First hole band in a continuum model of twisted bilayer WS₂ at 3°, with a 20 meV bias

Take a moiré period of 6.1 nm and a mass of 0.4 mₑ, rounded so that a wave p = (h, j), in reciprocal vectors 60° apart, costs 135|p|² = 135(h² + hj + j²) meV. Summing over g = (1, 0), (−1, 1), (0, −1), and with illustrative couplings, one valley's holes see −16 Σ cos(g·r + 50°) + 10 in layer 1 and −16 Σ cos(g·r − 50°) − 10 in layer 2. Tunnelling out of layer 2 multiplies by −9 Σ exp(iq·r), over q = (−1/3, −1/3), (2/3, −1/3), (−1/3, 2/3). Bloch vector k has p = k + G + K in layer 1 and k + G − K in layer 2, with K = (1/3, 1/3). G is any reciprocal vector. With bands E₁(k) ≤ E₂(k) ≤ …, bound the first one's width W and the gap Δ = min E₂ − max E₁, and test whether the band is topological.

Bounds not marked as approximate are rounded outwards (lower ones down, upper ones up), scaled squared distances up and margins down. Percentages and bounds on W and Δ come from the printed numbers.

The potential is at least −40.9 and the tunnelling at most 27 in norm, so H ≥ 135|p|² − 67.9. Using that on the waves beyond a cutoff, in the Schur complement, gives a lower matrix to set against Ritz's. At Γ and ±K, combine each wave with its turns by 120°, which takes (1, 0) to (−1, 1), and by 240°, weighted by 1, ωᵐ and ω²ᵐ, with ω = exp(2πi/3). H conserves this rotation index m, and the waves with |p|² ≤ 1/3 give these small matrices:

k | m | layer: diagonal entry | size of coupling | lowest level ≤ | with more waves
Γ | 0 | 1: 45 + 10 − 16 cos 50° ≈ 44.72; 2: 45 − 10 − 16 cos 50° ≈ 24.72 | 18 | 14.2 | [11.5, 11.6]
Γ | 1 | 1: 45 + 10 − 16 cos 170° ≈ 70.76; 2: 45 − 10 − 16 cos 170° ≈ 50.76 | 9 | 47.4 | [42.9, 43.0]
Γ | 2 | 1: 45 + 10 − 16 cos 290° ≈ 49.53; 2: 45 − 10 − 16 cos 290° ≈ 29.53 | 9 | 26.1 | [25.3, 25.4]
K | 0 | 1: 45 + 10 − 16 cos 50° ≈ 44.72; 2: −10 | 9√3 | −14.1 | [−17.3, −17.2]
K | 1 | 1: 45 + 10 − 16 cos 290° ≈ 49.53 | – | 49.6 | [46.8, 46.9]
K | 2 | 1: 45 + 10 − 16 cos 170° ≈ 70.76 | – | 70.8 | [64.6, 64.7]
−K | 0 | 1: 10; 2: 45 − 10 − 16 cos 50° ≈ 24.72 | 9√3 | 0.2 | [−3.4, −3.3]
−K | 1 | 2: 45 − 10 − 16 cos 290° ≈ 29.53 | – | 29.6 | [27.5, 27.6]
−K | 2 | 2: 45 − 10 − 16 cos 170° ≈ 50.76 | – | 50.8 | [46.2, 46.3]

In the whole zone |k| ≤ 1/√3, and one lower matrix serves for all levels below 47 if the omitted waves lie higher:

waves | omitted waves at least | upper − lower for E₁ and E₂ at the corners
24 | 135(√(13/3) − 1/√3)² − 67.9 ≈ 238 | up to about 0.24
42 | 135(√(19/3) − 1/√3)² − 67.9 ≈ 440 | up to about 0.0036

The rotations and a mirror with complex conjugation leave 1/6 of the zone, a triangle with corners Γ = (0, 0), K′ = (2/3, −1/3) and K = (1/3, 1/3) (K′ is equivalent to −K). Cut it into cells, and let μ ≤ E₁ be the lower matrix's least eigenvalue. For any point c, μ − 135|k − c|² is concave in k, so its least value at the corners bounds the whole cell. With rounded entries, four triangles give E₁ ≥ −19.2:

corners | μ there | c | 135 × squared distance to c | least difference
Γ, (1/3, −1/6), (1/6, 1/6) | 11.5, 0.9, −7.6 | (0.19, 0.13) | 10.5, 9.0, 0.2 | −8.1
(1/6, 1/6), (1/3, −1/6), K | −7.6, 0.9, −17.3 | (0.33, 0.22) | 5.2, 20.1, 1.8 | −19.2
(1/3, −1/6), (1/2, 0), K | 0.9, −8.8, −17.3 | (0.33, 0.22) | 20.1, 5.4, 1.8 | −19.2
(1/3, −1/6), K′, (1/2, 0) | 0.9, −3.4, −8.8 | (0.54, −0.09) | 8.7, 6.0, 0.9 | −9.7

From above, freeze each cell's lowest state at its centre. Its energy is convex in k, so the corners prove E₁ ≤ 17.0:

corners | frozen state's energy there
Γ, (1/6, −1/12), (1/6, 1/6) | 17.0, 10.0, −3.4
(1/6, −1/12), (1/3, −1/6), (1/6, 1/6) | 9.3, 5.4, −2.2
(1/6, 1/6), (1/3, −1/6), K | −7.2, 11.8, −15.2
(1/3, −1/6), K′, K | 6.4, 11.6, −5.2

E₂ is bounded from below like E₁, after adding to the lower matrix a large multiple of the projector on the centre's lowest state, which has rank one. Conversely, E₁ ≤ −17.206 at K, E₁ ≥ 11.537 at Γ and E₂ ≤ 17.593 at about (0.547, −0.096), found by the bisection below, so Δ ≤ 6.056 and W ≥ 28.743. The slack is the distance to that, as a share of it. Now bisect the worst cell repeatedly, each half keeping its parent's bound if that is better. Here the corner values and distances aren't rounded.

triangles, at most | min E₁ ≥ | max E₁ ≤ | min E₂ ≥ | W ≤ | slack | time
4 | −19.1 | 17.0 | 14.0 | 36.1 | 26% | 87 ms
16 | −17.209 | 11.579 | 17.467 | 28.788 | 0.16% | 0.4 s
64 | −17.209 | 11.579 | 17.592 | 28.788 | 0.16% | 0.9 s

So 28.743 ≤ W ≤ 28.788 and 6.013 ≤ Δ ≤ 6.056 meV. The band is isolated, with Δ/W ≥ 0.20, and has m = 0, 0 and 0 at Γ, K and −K. Up to sign, their sum is the Chern number modulo 3, so that is a multiple of 3, perhaps zero.

As the bias (half of which is added to layer 1, and half taken from the last layer) varies from its 20 meV, these are the lowest state's m and the least margin by which it lies below the next:

bias | Γ | K | −K
0 | 0, by 15 | 0, by 46 | 0, by 46
5 | 0, by 15 | 0, by 50 | 0, by 42
15 | 0, by 14 | 0, by 58 | 0, by 34
40 | 0, by 11 | 0, by 79 | 0, by 19
80 | 0, by 8.7 | 0, by 109 | 0, by 10